The Jordan–Wigner solution of the XY model on a square

Each site has a spin ½ with Pauli matrices X, Y, Z, and a string is a product of these. Enclose the lowest eigenvalue E₀ of
  (a) H = 2X₁X₂ + X₂X₃ + X₃X₄ + X₁X₄ − Y₁Y₂ + 2Y₂Y₃ − 3Y₃Y₄ + 2Y₁Y₄
  (b) H = −3X₁X₂ − 3X₂X₃ − 2X₃X₄ − 2X₁X₄ − Y₁Y₂ − Y₂Y₃ − 3Y₃Y₄ − 3Y₁Y₄

Bounds, including intermediate ones, are rounded outwards (lower ones down, upper ones up). Percentages come from the rounded numbers as printed.

(a) Let aⱼ = Z₁⋯Zⱼ₋₁Xⱼ and bⱼ = Z₁⋯Zⱼ₋₁Yⱼ, which all anticommute and square to 1. The parity Π = Z₁Z₂Z₃Z₄ commutes with H. Then X₁X₂ = ia₂b₁, X₂X₃ = ia₃b₂, X₃X₄ = ia₄b₃, X₁X₄ = −ia₁b₄Π, Y₁Y₂ = ia₁b₂, Y₂Y₃ = ia₂b₃, Y₃Y₄ = ia₃b₄, Y₁Y₄ = −ia₄b₁Π. So H = Σ Mⱼₖ iaⱼbₖ in each sector. Rotating the a's and the b's separately makes M diagonal, so the levels are Σ ±ε over its singular values ε. The level −Σε has Π = sign det M, and each change of a sign flips Π.

For Π = 1, M = [[0, −1, 0, −1], [2, 0, 2, 0], [0, 1, 0, −3], [−2, 0, 1, 0]] and MMᵀ = [[2, 0, 2, 0], [0, 8, 0, −2], [2, 0, 10, 0], [0, −2, 0, 5]], with characteristic polynomial x⁴ − 25x³ + 208x² − 640x + 576 = (x − 9)(x − 4)(x² − 12x + 16). Its roots x = ε² give
  ε² = 9, so ε = 3
  ε² = 4, so ε = 2
  ε² = 6 − 2√5, so 1.236 < ε < 1.237
  ε² = 6 + 2√5, so 3.236 < ε < 3.237
As det M = 24, no mode need be excited. The lowest level is at least −1.237 − 2 − 3 − 3.237 = −9.474 and at most −9.472.

For Π = −1, M = [[0, −1, 0, 1], [2, 0, 2, 0], [0, 1, 0, −3], [2, 0, 1, 0]] and MMᵀ = [[2, 0, −4, 0], [0, 8, 0, 6], [−4, 0, 10, 0], [0, 6, 0, 5]], with characteristic polynomial x⁴ − 25x³ + 164x² − 100x + 16 = (x² − 13x + 4)(x² − 12x + 4). Its roots x = ε² give
  ε² = 13/2 − 3√17/2, so 0.561 < ε < 0.562
  ε² = 13/2 + 3√17/2, so 3.561 < ε < 3.562
  ε² = 6 − 4√2, so 0.585 < ε < 0.586
  ε² = 6 + 4√2, so 3.414 < ε < 3.415
As det M = −4, no mode need be excited. The lowest level is at least −0.562 − 0.586 − 3.415 − 3.562 = −8.125 and at most −8.121.

So −9.474 ≤ E₀ ≤ −9.472, and the ground state has Π = 1. The term-by-term bound, −13, is 37% deeper than this lower bound.

(b) For Π = 1, M = [[0, −1, 0, 2], [−3, 0, −1, 0], [0, −3, 0, −3], [3, 0, −2, 0]] and MMᵀ = [[5, 0, −3, 0], [0, 10, 0, −7], [−3, 0, 18, 0], [0, −7, 0, 13]], with characteristic polynomial x⁴ − 46x³ + 691x² − 3726x + 6561 = (x² − 23x + 81)². Its roots x = ε² give
  ε² = 23/2 − √205/2, so 2.083 < ε < 2.084, twice
  ε² = 23/2 + √205/2, so 4.319 < ε < 4.32, twice
As det M = 81, no mode need be excited. The lowest level is at least −2.084 − 2.084 − 4.32 − 4.32 = −12.808 and at most −12.804.

For Π = −1, M = [[0, −1, 0, −2], [−3, 0, −1, 0], [0, −3, 0, −3], [−3, 0, −2, 0]] and MMᵀ = [[5, 0, 9, 0], [0, 10, 0, 11], [9, 0, 18, 0], [0, 11, 0, 13]], with characteristic polynomial x⁴ − 46x³ + 547x² − 414x + 81 = (x² − 23x + 9)². Its roots x = ε² give
  ε² = 23/2 − √493/2, so 0.631 < ε < 0.632, twice
  ε² = 23/2 + √493/2, so 4.754 < ε < 4.755, twice
As det M = −9, no mode need be excited. The lowest level is at least −0.632 − 0.632 − 4.755 − 4.755 = −10.774 and at most −10.770.

So −12.808 ≤ E₀ ≤ −12.804, and the ground state has Π = 1. The term-by-term bound, −18, is 41% deeper than this lower bound.